Certifying the spin gap of a C₁₁H₁₁ anion with one pentagon in the extended Hubbard model

The neutral parent is C₁₁H₁₁, with the SMILES [CH2]C(=C)C=CC1=CC(=C)C=C1. Its 11 carbons, numbered in that order, have one π orbital each, and the 11 bonds are 1–2–3, 4–5–6–7–8–9, 10–11, 2–4, 6–11 and 8–10. The Hamiltonian is H = −t Σ hᵢⱼ + U Σ nᵢ↑nᵢ↓ + V Σ (nᵢ − 1)(nⱼ − 1), where hᵢⱼ = Σσ (c†ᵢσ cⱼσ + h.c.) hops along a bond. Here t = 1, U = 3 and V = 0.5 on the bonds, so energies are in units of t.

For 12 π electrons in this finite lattice model, E(S) is the lowest energy with total spin S. Which spin lies lowest, and by how much?

Bounds are rounded outwards (lower ones down, upper ones up). Gaps and ratios come from the rounded numbers.

The Hückel levels are −2.243, −1.848, −1.286, −0.765, −0.441, 0, 0.227, 0.765, 1.690, 1.848 and 2.053, so 12 free electrons close a shell below a gap of 0.227. Atom by atom, the frontier orbitals are (0.71, 0, −0.71, 0, 0, 0, 0, 0, 0, 0, 0) at 0 and (0.14, −0.03, 0.14, −0.27, 0.09, 0.25, −0.38, −0.16, 0.71, −0.30, 0.23) at 0.227. The table has the first four of the six possible spins.

S | multiplets | free electrons | E(S) ≤ (Lanczos vector)
0 | 60,984 | −13.17 | −5.8679
1 | 98,010 | −12.94 | −5.8859
2 | 45,375 | −11.73 | −5.1418
3 | 8,470 | −9.28 | −3.4700

The trial states suggest Δ = E(0) − E(1) ≈ 0.0180, but a positive lower bound on Δ needs a lower bound on E(0) above −5.8859. We minimize ⟨H⟩ over moments for which ⟨A†B⟩ is a positive semidefinite matrix, and verify the dual solution in interval arithmetic. The sector enters as ⟨A†Z⟩ = 0 for Z = Σnᵢ − 12 and the total Sᶻ − S and S⁺, which annihilate a multiplet's top state. Moments are averaged over the symmetry (1↔3). Rung 0 draws A and B from 1, cᵢσ, nᵢ, nᵢ↑nᵢ↓, cᵢ↑cᵢ↓ and the spins Sᵢ, and each later rung adds a family, all together with adjoints, spin-rotated images and i ↔ j.

rung | added | moments | seconds | E(0) ≥ | E(1) ≥ | Δ ≥ | Δ ≤
0 | – | 341 and 625 | 0.6 | −10.3339 | −10.2632 | −4.4480 | 4.3953
1 | nᵢ↓cᵢ↑ on the 11 atoms | 478 and 899 | 0.7 | −7.5677 | −7.3417 | −1.6818 | 1.4738
2 | c†ᵢσ cⱼσ′ and cᵢσ cⱼσ′ on the 11 bonds | 1039 and 2405 | 11 | −6.7807 | −6.5665 | −0.8948 | 0.6986
3 | Sᶻᵢcⱼ↑ + S⁻ᵢcⱼ↓ on the 11 bonds | 1496 and 3319 | 19 | −6.4162 | −6.3010 | −0.5303 | 0.4331

No rung proves Δ > 0: the last leaves 0.5483 between the bounds on E(0), which is 30 times the expected gap. The differences of each rung's two lower bounds, −0.2260, −0.2142 and −0.1152 from rung 1 on, are only estimates, and rungs 1, 2 and 3 have the sign opposite to the trial states'.

Fixing Sᶻ = 0 alone could never prove this order, since the triplet has such a component too. At rung 1 the bound with no condition on the spin is −7.5677, against −7.5677 for S = 0.

Some uncertified moments at rung 3, beside the symmetry-averaged trial states', are:

moment | S = 0, optimum | S = 0, trial | S = 1, optimum | S = 1, trial
⟨Sᶻ₁⟩ | 0.000 | 0.000 | 0.273 | 0.306
⟨Sᶻ₂⟩ | 0.000 | 0.000 | −0.045 | −0.084
⟨Sᶻ₄⟩ | 0.000 | 0.000 | 0.044 | 0.056
⟨Sᶻ₅⟩ | 0.000 | 0.000 | 0.022 | −0.039
⟨Sᶻ₆⟩ | 0.000 | 0.000 | 0.013 | 0.012
⟨Sᶻ₇⟩ | 0.000 | 0.000 | 0.092 | 0.082
⟨Sᶻ₈⟩ | 0.000 | 0.000 | −0.022 | −0.039
⟨Sᶻ₉⟩ | 0.000 | 0.000 | 0.297 | 0.361
⟨h₁₂⟩ | 1.105 | 1.137 | 1.080 | 1.127
⟨h₂₄⟩ | 0.876 | 0.734 | 0.896 | 0.766
⟨h₄₅⟩ | 1.356 | 1.464 | 1.323 | 1.438
⟨h₅₆⟩ | 0.914 | 0.832 | 0.932 | 0.861
⟨h₆₇⟩ | 1.127 | 1.108 | 1.097 | 1.124
⟨h₆,₁₁⟩ | 0.969 | 1.045 | 0.977 | 1.008
⟨h₇₈⟩ | 1.041 | 1.105 | 1.067 | 1.103
⟨h₈₉⟩ | 1.081 | 0.938 | 1.032 | 0.977
electrons per orbital at −0.441 | 1.808 | 1.831 | 1.778 | 1.856
electrons per orbital at 0.000 | 1.151 | 1.000 | 1.051 | 1.000
electrons per orbital at 0.227 | 0.883 | 1.034 | 0.964 | 1.028
electrons per orbital at 0.765 | 0.201 | 0.190 | 0.269 | 0.176

For other values of V the first rungs give these lower bounds on Δ.

V | E(1) ≤ | E(0) ≤ | difference | rung 1 | rung 2
0 | −5.321 | −5.306 | 0.015 | −0.974 | −0.839
0.375 | −5.733 | −5.716 | 0.017 | −1.494 | −0.879
0.75 | −6.216 | −6.196 | 0.020 | −2.088 | −0.930
1.5 | −7.500 | −7.473 | 0.027 | −3.576 | −1.097
3 | −13.607 | −14.640 | −1.033 | −6.431 | −2.511